Ranking 4 shapes of H₈⁷⁺

Shape I: Sites 1–8 are fixed in the xy plane at (0,1), (2,1), (3,0), (3,2), (5,0), (5,2), (6,1) and (8,1), with x in units of 0.35 and y in units of 0.35√3.
Shape II: Sites 1–8 are fixed in the xy plane at (0,3), (1,2), (2,1), (3,0), (3,2), (4,1), (5,2) and (6,3), with x in units of 0.35 and y in units of 0.35√3.
Shape III: Sites 1–8 are fixed in the xy plane at (0,1), (0,3), (1,0), (1,2), (3,0), (3,2), (4,1) and (4,3), with x in units of 0.35 and y in units of 0.35√3.
Shape IV: Sites 1–8 are fixed in the xy plane at (0,0), (2,0), (3,1), (4,0), (5,1), (6,0), (7,1) and (9,1), with x in units of 0.35 and y in units of 0.35√3.
Each site holds a proton. An electron in ℝ³ has H = −½Δ − Σ Zᵢ/rᵢ in atomic units, Zᵢ being the 8 charges and rᵢ its distances to them. How do I, II, III and IV rank by the ground energy E, and by E + U with the nuclear repulsion U?

Bounds are rounded outwards (lower ones down, upper ones up). Differences and the percentage come from the printed bounds.

First, each one's point group, its repulsion, and the upper bound from an atomic orbital exp(−Zᵢrᵢ) on the best site:
I (D₂h): U = 8/0.7 + 10/√1.47 + 3/1.4 + 4/√3.43 + 2/2.1 + 1/2.8 is in [25.2886, 25.2887]. Site 2 feels the potential 3/0.7 + 2/1.21 + 1/1.4 + 1/2.1 ≈ 7.13, and gives E ≤ −5.37.
II (C₂v): U = 11/0.7 + 5/√1.47 + 5/1.4 + 4/√3.43 + 3/2.1 is in [26.9980, 26.9981]. Site 5 feels the potential 4/0.7 + 3/1.21 ≈ 8.19, and gives E ≤ −5.80.
III (C₂v): U = 8/0.7 + 10/√1.47 + 4/1.4 + 4/√3.43 + 2/2.1 is in [25.6457, 25.6458]. Site 4 feels the potential 3/0.7 + 3/1.21 + 1/1.4 ≈ 7.48, and gives E ≤ −5.58.
IV (C₂h): U = 11/0.7 + 5/√1.47 + 4/1.4 + 3/√3.43 + 2/2.1 + 2/√6.37 + 1/√10.29 is in [26.3717, 26.3718]. Site 4 feels the potential 4/0.7 + 1/1.21 + 1/1.4 + 1/1.85 ≈ 7.80, and gives E ≤ −5.59.

By Lieb's monotonicity theorem, E can't fall if none of the 28 distances shrinks. No matching of equal nuclei does that for any two of I, II, III and IV.

Write E = −k²/2. Relative to −½Δ + k²/2, each k/rᵢ has the eigenvalue 1/n on the nth shell of Sturmians (hydrogen orbitals with exponent k) about its site. Raising these to 1/(N+1) past shell N can only strengthen the attraction, and dropping them only weaken it, so finite matrices enclose E (Birman–Schwinger). The table has these enclosures, and how many of the 6 pairs they order.
N | I | II | III | IV | by E | by E+U | time
2 | [−8.03, −5.33] | [−8.59, −5.82] | [−8.07, −5.42] | [−8.51, −5.62] | 0 | 0 | 40 ms
4 | [−7.42, −7.11] | [−7.98, −7.65] | [−7.53, −7.31] | [−7.78, −7.27] | 2 | 4 | 50 ms
6 | [−7.381, −7.335] | [−7.940, −7.894] | [−7.495, −7.461] | [−7.709, −7.631] | 6 | 6 | 0.1 s
8 | [−7.374, −7.358] | [−7.934, −7.918] | [−7.490, −7.476] | [−7.700, −7.677] | 6 | 6 | 0.3 s
12 | [−7.3708, −7.3663] | [−7.9301, −7.9256] | [−7.4866, −7.4825] | [−7.6950, −7.6896] | 6 | 6 | 3.7 s

With the best bounds above, the differences in E are IV − II in [0.2306, 0.2405], III − IV in [0.2030, 0.2125] and I − III in [0.1117, 0.1203]. So II < IV < III < I. The widest enclosure is 0.97% of the least difference between II and I, 0.5548. The differences in E + U are III − I in [0.2367, 0.2455], IV − III in [0.5134, 0.5231] and II − IV in [0.385, 0.396]. So I < III < IV < II.